An infinite octahedral (1T) layer of ZnBr₂, with a cell of 7.3 bohr and model ions

The sheet has two axes of 7.3 bohr at 120°, and each cell holds Zn at (0, 0, 0) and Br at ±(1/3, 2/3, 2.75), given as two fractions of those axes and a height z in bohr. The atoms are clamped model ions, with Z = 2, r_c = 0.9 for Zn, and Z = 7, r_c = 0.8 for Br. They repel as point charges, and attract an electron by −Z[erf(2r/r_c + 2) + erf(2r/r_c − 2)]/2r. Electrons, N = 16 per cell, move in all of three-dimensional space with kinetic energy p²/2 and repulsion 1/r (atomic units). Bound the ground-state energy per cell, e, in the limit of large periodic supercells. Then do the same for a second geometry (sheet of corner-sharing squares), with N = 16. That sheet has two perpendicular axes of 9.5 bohr, and each cell holds Zn at (0, 0, 0) and Br at (1/2, 0, 0), (0, 1/2, 0), given as two fractions of those axes and a height z in bohr.

Bounds are rounded outwards (lower ones down, upper ones up). Gaps, percentages and bounds on energy differences come from the printed numbers.

From below. Replace the repulsion by erf(r/s)/r with s = 1.4, which is smaller and has a positive Fourier transform. Its energy then lies above its tangent at any reference charge (Onsager). Neutralize each ion by Gaussian clouds ∝ exp(−r²/w²), with the charges Zn 1 (w = 2.8) + 1 (w = 2.7); Br 7 (w = 1.6). The electrons become independent, and a cloud of charge q adds q erf(r/√(w² + s²))/r to its ion's potential, which makes it short-ranged:

r | 0.4 | 0.8 | 2 | 3 | 4
Zn | 0.44 | −0.23 | −0.36 | −0.11 | −0.033
Br | 2.3 | −0.83 | −0.64 | −0.11 | −0.014

The constants per cell are −N/(s√π) = −6.448 for the electrons' self-energy, −21.325 for the clouds', and 0.711 from the leftover repulsions Σqq′ erfc(d/√(w² + w′² + s²))/d between sites at distance d. They come from these pairs, at unrounded d:

pair | d | number per cell | energy
Zn–Br | 5.032 | 6 | 0.678
Br–Br | 6.929 | 3 | 0.005
Zn–Zn | 7.300 | 3 | 0.021
Br–Br | 7.300 | 6 | 0.004
Zn–Br | 8.867 | 6 | 0.003
others | – | – | 6×10⁻⁵

Neumann walls can only lower the levels, so cut space at a centred slab of thickness 15. Outside it the potential exceeds −0.0025, so nothing there lies below the Fermi level, −0.165. Each screened ion's potential is negative from the walls on, so adding its mirror images lowers the potential inside and makes it periodic. Those bands are certified with 2001 cosine and plane waves, where a Schur complement for the others costs 0.026, and on 64 k-points, where concavity in k costs 0.041. With both allowances they sum to at least −5.325, and the occupied ones, with all but the farthest waves' part of that complement, are:

band | near k = 0 | sampled range | electrons | energy
1 | −0.706 | −0.706 to −0.689 | 2 | −1.390
2 | −0.691 | −0.691 to −0.686 | 2 | −1.374
3 | −0.270 | −0.289 to −0.269 | 2 | −0.556
4 | −0.178 | −0.249 to −0.178 | 2 | −0.462
5 | −0.173 | −0.232 to −0.173 | 2 | −0.416
6 | −0.173 | −0.209 to −0.173 | 2 | −0.386
7 | −0.165 | −0.186 to −0.165 | 2 | −0.355
8 | −0.165 | −0.176 to −0.165 | 2 | −0.342
The energies total −5.281. Concavity, the farthest waves and rounding take off another 0.044.

From above. Take Bloch orbitals that vanish on the walls (1892 waves, periodic parts frozen around each of 25 k-points). Confining the electric field to the slab can only raise its energy (Thomson), which bounds the electrostatics by an Ewald sum over mirror images, whose cores only repel. The freezing damps exchange at separation r by no more than a factor 1 − (r/17)², and what lies beyond is negative and dropped.

trial state | kinetic | ions and Hartree ≤ | exchange ≤ | e ≤ | time
unpolarized | 8.954 | −31.309 | −5.062 | −27.41 | 21 s

The lower bound depends on the clouds as follows, each with its own s. The sums list the three constants in the order above, and gaps are relative to the trial state's exchange energy.

clouds | s | constants + bands | e ≥ | gap to −27.41, over 5.062 | time
points (w = 0) | 2.2 | −4.103 − 26.158 + 0.021 − 5.581 | −35.83 | 166% | 11 s
Zn 2 (w = 2.8); Br 7 (w = 1.6) | 1.4 | −6.448 − 21.317 + 0.752 − 5.375 | −32.39 | 98% | 11 s
Zn 1 (w = 2.8) + 1 (w = 2.7); Br 7 (w = 1.6) | 1.4 | −6.448 − 21.325 + 0.711 − 5.325 | −32.39 | 98% | 10 s

At fixed clouds, s trades two losses, measured here in the best trial state: the dropped repulsion erfc(r/s)/r, mirror images included, and the energy of the density's fluctuations about its mean.

s | dropped repulsion | fluctuations | constants + bands | e ≥
0.63 | 0.427 | 9.64 | −14.329 − 24.113 + 0.488 − 1.274 | −39.23
0.98 | 1.03 | 4.92 | −9.211 − 22.985 + 0.565 − 2.253 | −33.89
1.4 | 2.07 | 2.66 | −6.448 − 21.325 + 0.711 − 5.325 | −32.39
1.8 | 3.31 | 1.66 | −5.015 − 19.649 + 0.922 − 9.178 | −32.92
2.1 | 4.34 | 1.22 | −4.299 − 18.421 + 1.141 − 12.270 | −33.85

The walls can also be moved in. The spreads are the electrons' uncertified rms z.

slab | potential outside ≥ | e ≥ (Neumann) | spread | e ≤ (Dirichlet) | spread
11 | −0.18 | −32.68 | some at the floor | −27.06 | 2.76
13 | −0.025 | −32.43 | 2.91 | −27.37 | 2.85
15 | −0.0025 | −32.39 | 2.88 | −27.41 | 2.88

So −32.39 ≤ e ≤ −27.41, a gap of 0.311 per electron. Per cell it is 98% of the trial exchange energy and 18% of the upper bound's size. Narrowing the slab to 11 costs 0.29 below and 0.35 above, and there the proved floor outside, which is not sharp, limits the Fermi level. At s = 1.4 the two losses make up 41.6% and 53.4% of the gap, and the band sum's allowances 1.3%, which leaves 3.7% for the rest.

The second sheet. With s = 1.4 and the clouds Zn 1 (w = 2.9) + 1 (w = 3); Br 7 (w = 1.6), the pair terms include 0.763 from 4 Zn–Br at 4.750, 0.010 from 4 Br–Br at 6.718 and 0.002 from 2 Zn–Zn at 9.500. In a slab of 11, the floor outside is −0.0070 and the bands fill to −0.141:

band | parity | near k = 0 | sampled range | electrons | energy
1 | even in z | −0.707 | −0.707 to −0.697 | 2 | −1.403
2 | even in z | −0.688 | −0.696 to −0.688 | 2 | −1.385
3 | even in z | −0.270 | −0.336 to −0.270 | 2 | −0.605
4 | even in z | −0.258 | −0.258 to −0.217 | 2 | −0.475
5 | even in z | −0.177 | −0.215 to −0.177 | 2 | −0.398
6 | odd in z | −0.206 | −0.206 to −0.187 | 2 | −0.390
7 | odd in z | −0.171 | −0.184 to −0.171 | 2 | −0.359
8 | even in z | −0.163 | −0.174 to −0.141 | 2 | −0.322
The energies total −5.337. Concavity, the farthest waves and rounding take off another 0.051.

trial state | kinetic | ions and Hartree ≤ | exchange ≤ | e ≤ | time
unpolarized | 8.945 | −31.283 | −5.019 | −27.35 | 12 s

clouds | s | constants + bands | e ≥ | gap to −27.35, over 5.019 | time
points (w = 0) | 2.2 | −4.103 − 26.158 + 0.027 − 5.582 | −35.82 | 169% | 8 s
Zn 2 (w = 3); Br 7 (w = 1.6) | 1.4 | −6.448 − 21.285 + 0.811 − 5.431 | −32.36 | 100% | 9 s
Zn 1 (w = 2.9) + 1 (w = 3); Br 7 (w = 1.6) | 1.4 | −6.448 − 21.292 + 0.775 − 5.388 | −32.36 | 100% | 8 s

s | dropped repulsion | fluctuations | constants + bands | e ≥
0.63 | 0.424 | 9.68 | −14.329 − 24.075 + 0.583 − 1.398 | −39.22
0.98 | 1.02 | 4.96 | −9.211 − 22.949 + 0.650 − 2.389 | −33.90
1.4 | 2.05 | 2.69 | −6.448 − 21.292 + 0.775 − 5.388 | −32.36
1.8 | 3.26 | 1.69 | −5.015 − 19.619 + 0.950 − 9.212 | −32.90
2.1 | 4.25 | 1.25 | −4.299 − 18.394 + 1.124 − 12.263 | −33.84

slab | potential outside ≥ | e ≥ (Neumann) | spread | e ≤ (Dirichlet) | spread
7 | −0.16 | −32.54 | some at the floor | −27.09 | 1.15
9 | −0.032 | −32.38 | 1.26 | −27.29 | 1.23
11 | −0.0070 | −32.36 | 1.24 | −27.35 | 1.27

So −32.36 ≤ e ≤ −27.35, a gap of 0.313 per electron. Per formula unit, the second energy minus the first lies between −4.95 and 5.04, though the upper bounds alone differ by 0.06.